9 repelling beads joined by 8 springs into a tree

Classical beads a to i move in three dimensions. Each of the springs ab, bc, bg, bh, bi, cd, de, df has the energy r²/2, and each of the 36 pairs of beads adds 1/r, r being their distance. Springs can cross. Enclose the lowest energy E₀.

Bounds are rounded outwards (lower ones down, upper ones up), the best c down, and energies in other dimensions up. Unless stated otherwise, gaps come from the printed bounds.

For any w > 0, 1/r ≥ m(w) − wr²/2 with m = (3/2)w^(1/3), and equality at w = 1/r³. Giving each pair a weight w leaves Σ m(w) plus a quadratic form in the positions, with the matrix Ω = L − L(w), where L is the springs' graph Laplacian and L(w) that of the weights. So Ω ⪰ 0 proves E₀ ≥ Σ m(w).

Equal weights. The degrees are 1, 5, 2, 3, 1, 1, 1, 1, 1, and det(λ − L) = λ(λ − 1)⁴(λ⁴ − 12λ³ + 44λ² − 50λ + 9). Its lowest nonzero root, 0.2201, must cover the eigenvalue 9w of L(w), so w = 0.02445 (rounded down) and E₀ ≥ 15.67.

Paths. There are 8, 14, 6, 8 pairs at graph distances D = 1, 2, 3, 4. Try w = c/D³. By Cauchy–Schwarz a pair's r² is at most D times the sum of r² along a shortest path, so it loads each spring there by c/D², shared equally among such paths. The loads, divided by c, are
bc: 1 + 5/4 + 6/9 + 8/16 = 3.4167
cd: 1 + 3/4 + 6/9 + 8/16 = 2.9167
ab bg bh bi: 1 + 4/4 + 1/9 + 2/16 = 2.2361
de df: 1 + 2/4 + 1/9 + 4/16 = 1.8611
Loads up to 1 keep Ω ⪰ 0, so c ≈ 0.2927. The unrounded c gives m ≈ 0.9959, 0.4980, 0.3320, 0.2490 and E₀ ≥ 18.92. Testing Ω directly allows c = 0.3956, for 20.92.

Free weights. E is convex in the Gram matrix of the beads, so its minimum in 8 dimensions is easy to find, and its unrounded distances give the best w, here rounded down.
pairs | D | r | w | m | r in 3D
ab bg bh bi | 1 | 1.334 | 0.421 | 1.1242 | 1.33–1.35
bc | 1 | 1.693 | 0.206 | 0.8859 | 1.70
cd | 1 | 1.520 | 0.284 | 0.9860 | 1.52
de df | 1 | 1.222 | 0.548 | 1.2275 | 1.22
ac cg ch ci | 2 | 2.510 | 0.0632 | 0.5975 | 2.38–2.64
ag ah ai gh gi hi | 2 | 2.027 | 0.12 | 0.7399 | 1.79–2.60
bd | 2 | 3.213 | 0.0301 | 0.4666 | 3.22
ce cf | 2 | 2.510 | 0.0632 | 0.5975 | 2.51
ef | 2 | 1.809 | 0.168 | 0.8277 | 1.80
ad dg dh di | 3 | 3.905 | 0.0167 | 0.3834 | 3.75–4.06
be bf | 3 | 4.135 | 0.0141 | 0.3624 | 4.14
ae af eg eh ei fg fh fi | 4 | 4.777 | 0.00917 | 0.3140 | 4.62–5.15
Ω has the diagonal 0.121, 3.052, 1.131, 1.523, 0.17, 0.17, 0.121, 0.121, 0.121, and exact elimination finds only the positive pivots 0.121, 0.276, 0.223, 0.225, 0.001, 0.0005, 0.0005, 0.0004. So E₀ ≥ 22.91. Weights of 14 digits (<0.01 s) give 22.92, and with the best of 150 descents in 3D,
22.92 ≤ E₀ ≤ 23.05.

Relative to the upper bound, the gap is 32% with equal weights, 18% with paths, 9.2% with the best c and 0.56% with free weights. The relaxed optimum spans 5 dimensions (numerically), with Σx² = 33.2, 2.05, 2.05, 2.05, 1.64 along its principal axes. The trial has Σx² = 33.4, 4.36, 3.38. Of the gap, from unrounded values, under 0.1% is the quadratic form Ω, and the tangents lose over 99.9%, led by the rows of ag (88.5%), ac (5.2%) and ae (4.1%). The best energies found in 1D (27.26) and in 2D (23.42) obey the same bound.